The order of the levels of a Woods–Saxon model of the protons in ¹³²Sn

In the continuum in three dimensions, H = −21∇² + V(r), in MeV and fm, with V(r) = −59/(1 + e^(1.5(r − 6.5))). The spin–orbit term −0.7(ℓ·s)V′/r is added, and so is the field of a uniformly charged ball of radius 6.5, which is 71/r outside it. The parameters are round model values. A level's label starts with its number of radial nodes plus one. In what order do the bound levels come, as 50 spin-½ particles fill them, and how short a proof does each step have?

Bounds are rounded outwards (lower ones down, upper ones up), and each staircase's heights away from the curve that it bounds, sometimes with an extra margin. Gaps between levels come from the printed numbers.

At a fixed energy ε, the reduced radial function obeys w″ = Qw, with Q = ℓ(ℓ + 1)/r² + (U − ε)/21 and U the whole potential. By Sturm's theorem its zeros count the sector's levels below ε, and raising Q can only remove zeros. So a staircase above Q can prove that one level is below ε, and a staircase below Q that the next is above. The table lists consecutive levels from a validated integration, leaving out the deepest, with the running number of states. It then gives the gap to the next level, between the middles of their intervals and relative to the lower one's binding energy, a separating ε, and the fewest steps found for the two staircases, with at most 60 each and round radii.

level | E between | states | gap | ε | steps
1d3/2 | −25.89 and −25.88 | 18 | 5.8% | −25.1 | 33 + 16
2s1/2 | −24.40 and −24.39 | 20 | 12% | −23 | 8 + 13
1f7/2 | −21.41 and −21.40 | 28 | 16% | −20 | 20 + 10
1f5/2 | −17.96 and −17.95 | 34 | 7.0% | – | none found
2p3/2 | −16.70 and −16.69 | 38 | 8.3% | – | none found
2p1/2 | −15.316 and −15.315 | 40 | 6.0% | – | none found
1g9/2 | −14.395 and −14.394 | 50 | 37% | −12 | 13 + 7
1g7/2 | −9.033 and −9.032 | 58 | 2.7% | – | none found
2d5/2 | −8.789 and −8.788 | 64 | 22% | −7.8 | 54 + 30
1h11/2 | −6.881 and −6.880 | 76 | – | – | –
In this model the 50 particles close the 1g9/2 shell, at least 5.36 below 1g7/2.

Three of these pairs of staircases are written out below. On a step of height ±k², let a be k times its length. Then y = w′/w becomes k(y + k tanh a)/(k + y tanh a) for +k², and k(y − k tan a)/(k + y tan a) for −k². w starts at zero, and the last step adds a zero if it's entered with y < −k. A wall is an infinitely high step, which starts w at zero or ends the count. Each row gives the radius where a step ends, its height (proved in interval arithmetic), a, the new y and the zeros so far. The proof itself uses unrounded a and y.

For 2s1/2 < −23, ℓ = 0 and ℓ·s = 0, and a staircase above Q must give at least two zeros:
r | height | a | y | zeros
4.4 | −0.933 | 4.250 | 0.4814 | 1
4.9 | −0.848 | 0.4604 | 0.01957 | 1
5.3 | −0.708 | 0.3366 | −0.2726 | 1
5.6 | −0.548 | 0.2221 | −0.4797 | 1
5.9 | −0.336 | 0.1739 | −0.6804 | 1
6.3 | 0.018 | 0.05367 | −0.9246 | 1
6.8 | 0.499 | 0.3532 | −1.232 | 1
∞ | 1.421 | – | k ≈ 1.192 | 2

For 1f7/2 > −23, ℓ = 3 and ℓ·s = 3/2, and a staircase below Q must give no zeros:
r | height | a | y | zeros
2.25 | 1.406 | 2.668 | 1.197 | 0
2.8 | 0.553 | 0.4090 | 0.9147 | 0
3.2 | 0.184 | 0.1716 | 0.7249 | 0
3.6 | −0.068 | 0.1043 | 0.5404 | 0
3.9 | −0.206 | 0.1362 | 0.4111 | 0
4.3 | −0.335 | 0.2315 | 0.2353 | 0
5.5 | −0.418 | 0.7758 | −0.2940 | 0
5.8 | −0.332 | 0.1729 | −0.4332 | 0
6.1 | −0.203 | 0.1352 | −0.5689 | 0
6.4 | −0.012 | 0.03286 | −0.6904 | 0
6.8 | 0.234 | 0.1935 | −0.8222 | 0
7.4 | 0.603 | 0.4659 | −0.8980 | 0
∞ | 1.095 | – | k ≈ 1.046 | 0

For 1f7/2 < −20, ℓ = 3 and ℓ·s = 3/2, and a staircase above Q must give at least one zero:
r | height | a | y | zeros
1.45 | wall | – | ∞ | 0
2.1 | 4.618 | 1.397 | 2.429 | 0
2.55 | 1.618 | 0.5724 | 1.553 | 0
2.9 | 0.732 | 0.2994 | 1.179 | 0
3.2 | 0.305 | 0.1657 | 0.9403 | 0
3.5 | 0.043 | 0.06221 | 0.7437 | 0
3.8 | −0.155 | 0.1181 | 0.5694 | 0
4 | −0.306 | 0.1106 | 0.4558 | 0
4.3 | −0.385 | 0.1861 | 0.2977 | 0
4.6 | −0.477 | 0.2072 | 0.1399 | 0
5.2 | −0.536 | 0.4393 | −0.1873 | 0
5.5 | −0.473 | 0.2063 | −0.3513 | 0
5.7 | −0.395 | 0.1257 | −0.4634 | 0
5.9 | −0.288 | 0.1073 | −0.5747 | 0
6.1 | −0.153 | 0.07823 | −0.6842 | 0
6.3 | 0.006 | 0.01549 | −0.7913 | 0
6.5 | 0.182 | 0.08532 | −0.8965 | 0
6.8 | 0.461 | 0.2037 | −1.035 | 0
7.3 | 0.883 | 0.4698 | −1.203 | 0
∞ | 1.407 | – | k ≈ 1.186 | 1

For 1f5/2 > −20, ℓ = 3 and ℓ·s = −2, and a staircase below Q must give no zeros:
r | height | a | y | zeros
2.2 | 1.381 | 2.585 | 1.189 | 0
2.75 | 0.481 | 0.3814 | 0.8875 | 0
3.2 | 0.064 | 0.1138 | 0.6555 | 0
3.6 | −0.175 | 0.1673 | 0.4624 | 0
4 | −0.328 | 0.2291 | 0.2768 | 0
5.4 | −0.421 | 0.9084 | −0.3588 | 0
5.8 | −0.245 | 0.1980 | −0.5361 | 0
6.2 | −0.004 | 0.02530 | −0.6846 | 0
6.8 | 0.318 | 0.3383 | −0.8287 | 0
∞ | 0.821 | – | k ≈ 0.9061 | 0

For 1g9/2 < −12, ℓ = 4 and ℓ·s = 2, and a staircase above Q must give at least one zero:
r | height | a | y | zeros
2.1 | wall | – | ∞ | 0
2.9 | 3.051 | 1.397 | 1.974 | 0
3.4 | 0.873 | 0.4672 | 1.240 | 0
3.8 | 0.212 | 0.1842 | 0.8881 | 0
4.1 | −0.139 | 0.1118 | 0.6676 | 0
4.4 | −0.334 | 0.1734 | 0.4711 | 0
4.8 | −0.481 | 0.2774 | 0.2292 | 0
5.6 | −0.606 | 0.6228 | −0.2722 | 0
5.9 | −0.49 | 0.2100 | −0.4595 | 0
6.2 | −0.306 | 0.1660 | −0.6414 | 0
6.6 | 0.022 | 0.05933 | −0.8505 | 0
7.1 | 0.462 | 0.3399 | −1.064 | 0
∞ | 1.117 | – | k ≈ 1.057 | 1

For 1g7/2 > −12, ℓ = 4 and ℓ·s = −5/2, and a staircase below Q must give no zeros:
r | height | a | y | zeros
2.85 | 0.976 | 2.816 | 0.9950 | 0
3.5 | 0.153 | 0.2542 | 0.6689 | 0
4 | −0.201 | 0.2242 | 0.4228 | 0
5.6 | −0.426 | 1.044 | −0.3311 | 0
6.1 | −0.22 | 0.2345 | −0.5331 | 0
6.7 | 0.122 | 0.2096 | −0.6731 | 0
∞ | 0.571 | – | k ≈ 0.7556 | 0